A two-dimensional donor with Rashba coupling, in an in-plane Zeeman field

In effective atomic units, H = ½p² + (σ_xp_y − σ_yp_x) − ½σ_x − 1/r, with Pauli matrices σ. Enclose E, the lowest level with even parity under x → −x combined with σ_x, in the 2D continuum.

Bounds are rounded outwards (lower ones down, upper ones up), and each ε up to which W ≥ 0 is proved is rounded down. Gaps and percentages come from the printed numbers.

Without the attraction, H₀ has the lowest band ½p² − √((p_y − 0.5)² + p_x²). At its minimum the spin lies along the field, and the energy is E₀ = −1²/2 − 0.5 = −1. Below, a label (m, spin) stands for its normalized projection on the mirror sector, so that m = 0 with ↑ has the spinor (|↑⟩ + |↓⟩)/√2.

Absorbing the coupling into a matrix gauge field costs at most (1 + 1)/2, so the diamagnetic inequality gives E ≥ −2 − 1 − 0.5 = −3.5. Giving 0.33p² to the attraction puts its lowest level in this sector, n = 1/2, at −2/0.66. Then the band of H₀ − 0.33p² starts at −1²/0.68 − 0.5 = −67/34. Together, E ≥ −5.001. From above, the trial function e^(−λr) with n, m, spin = 1/2, 0, ↑ has ⟨H⟩ = 0.5λ² − 2λ − 0.5, and λ = 2 gives E ≤ −2.5.

To prove E ≥ ε, show that H − ε has no negative eigenvalue. For a share t of the kinetic energy, write H − ε = [t(p² + λ²)/2 − 1/r] + W. The bracket is diagonal in the Sturmians, which are Coulomb functions with the common exponent λ and ⟨1/r⟩ = 1. Its entries are tλn − 1, with n = radial nodes + |m| + ½, so only the first few are negative. If W ≥ 0, then W ≥ WP(PWP)⁻¹PW for any projector P (Aronszajn), and with P on a few Sturmians that leaves a finite matrix. For one function φ, with w = ⟨s, Wφ⟩ on each Sturmian s, the determinant changes sign, so that one negative eigenvalue is lifted, if ⟨φ, Wφ⟩ + Σw²/(tλn − 1) < 0. Sturmians left out of a table have w = 0.

Take t = 0.58, λ = 2.5 and ε = −3.54. Then the band of H₀ − 0.29p² starts at −1²/0.84 − 0.5 = −71/42. That is at least ε + tλ²/2 = −1.7275, so W ≥ 0. For the single Sturmian φ with n, m, spin = 1/2, 0, ↑,
  Wφ = [0.525/r + 0.415 + (σ_xp_y − σ_yp_x) − ½σ_x]φ.
The table has each operator's element between s and φ at λ = 1. By scaling, w is their sum with the weights 0.415/2.5 = 0.166, 1 and −0.5/2.5 = −0.2, plus 0.525 for s = φ.
s (n, m, spin) | overlap | σ_xp_y − σ_yp_x | σ_x | w | tλn − 1 | w²/(tλn − 1)
1/2, 0, ↑ | 1/2 | 0 | 1/2 | 0.5080 | −0.275 | −0.9384
3/2, 0, ↑ | −1/2 | 0 | −1/2 | 0.01700 | 1.175 | 2.5e-4
3/2, 1, ↓ | 0 | √2/2 | 0 | 0.7071 | 1.175 | 0.4255
The last column and ⟨φ, Wφ⟩ = 0.5080 add up to −0.0047 < 0. That lifts the bracket's only negative entry, so E ≥ −3.54.

A mixture φ = Σ c·s does better, at t = 0.54, λ = 2.5 and ε = −3.34. Then the band of H₀ − 0.27p² starts at −1²/0.92 − 0.5 = −73/46. That covers ε + tλ²/2 = −1.6525. With ⟨X⟩ for ⟨s, Xφ⟩ at λ = 2.5,
  w = ⟨s, Wφ⟩ = 1.15·n·c + 0.215⟨1⟩ + ⟨σ_xp_y − σ_yp_x⟩ − 0.5⟨σ_x⟩.
s (n, m, spin) | c | ⟨1⟩ | ⟨σ_xp_y − σ_yp_x⟩ | ⟨σ_x⟩ | w | tλn − 1 | w²/(tλn − 1)
1/2, 0, ↑ | 5 | 1.000 | −0.7071 | 1.000 | 1.883 | −0.325 | −10.91
3/2, 0, ↑ | 0 | −1.000 | 0 | −1.000 | 0.2850 | 1.025 | 0.07924
3/2, 1, ↑ | 0 | 0 | 0 | −0.6000 | 0.3000 | 1.025 | 0.08780
3/2, 1, ↓ | −1 | −0.6000 | 3.536 | 0 | 1.682 | 1.025 | 2.760
5/2, 0, ↑ | 0 | 0 | 0.7071 | 0 | 0.7071 | 2.375 | 0.2105
5/2, 1, ↑ | 0 | 0 | 0 | 0.3464 | −0.1732 | 2.375 | 0.013
5/2, 1, ↓ | 0 | 0.3464 | 0 | 0 | 0.07448 | 2.375 | 0.0023
Here Σ cw = 7.733 and the last column sums to −7.757. Their total is negative, so E ≥ −3.34.

Now P takes all Sturmians with n ≤ N. The upper bound is Rayleigh–Ritz's in the same shells, with its own λ, and both are checked in interval arithmetic.
N | functions | λ | t | lower | upper | gap/binding | seconds, given λ
1/2 | 1 | 2.5 | 0.58 | −3.54 | −2.50 | 0.45 | 0.009
3/2 | 4 | 2.5 | 0.54 | −3.322 | −3.274 | 0.021 | 0.009
5/2 | 9 | 2.5 | 0.54 | −3.3079 | −3.3042 | 0.0016 | 0.009
9/2 | 25 | 2.5 | 0.54 | −3.3067756 | −3.3067642 | 4.9e-6 | 0.01
13/2 | 49 | 2.5 | 0.54 | −3.306772270 | −3.306772237 | 1.4e-8 | 0.01
The binding energy obeys 2.306772237 ≤ E₀ − E ≤ 2.306772270, and relative gaps use its lower end. The earlier lower bounds fall short of the best upper one by 8.4% (diamagnetic inequality), 73% (shared kinetic energy), 10% (one-function projection) and 1.4% (mixture).

Perturbation theory from −2 adds −0.5 at first order, and −1 (|m| = 1) at second order. Its total, −3.500, is below the best lower bound by 8.4% of the binding energy.

At N = 5/2 and λ = 2.5, a small t leaves more Sturmians with tλn < 1, and a large t makes W ≥ 0 fail sooner:
t | 1/(tλ) | W ≥ 0 is proved up to ε = | lower
0.05 | 8.00 | −1.183 | none found
0.1 | 4.00 | −1.369 | none found
0.3 | 1.33 | −2.152 | −3.3139
0.54 | 0.741 | −3.275 | −3.3079
0.77 | 0.519 | −5.081 | −5.09

The best Ritz function's moments (uncertified), with the first trial's in brackets, are ⟨1/r⟩ ≈ 4.21 (4.00), ⟨r⟩ ≈ 0.464 (0.500), ⟨σ_xp_y − σ_yp_x⟩ ≈ −1.52 (0) and ⟨σ_x⟩ ≈ 0.880 (1.00). The weights of abs(m) = 0, 1 and 2 are 0.8305, 0.1688 and 6.5e-4.

Other levels, bounded the same way:
sector | level | lower | upper | level − E ≥ | ≤
odd mirror parity | 1 | −2.5162 | −2.5160 | 0.7905 | 0.7908

The sector's lowest level of H + gσ_x is concave in g, and its slope is the mean ⟨σ_x⟩. So the chords between lower bounds at ±g and E ≤ −3.306772237 enclose that mean.
g | lower at g | lower at −g | mean ≥ | ≤
0.1 | −3.219284605 | −3.395273382 | 0.874 | 0.886
0.01 | −3.297975707 | −3.315578948 | 0.8796 | 0.8807
0.002 | −3.305012144 | −3.308532801 | 0.88004 | 0.88029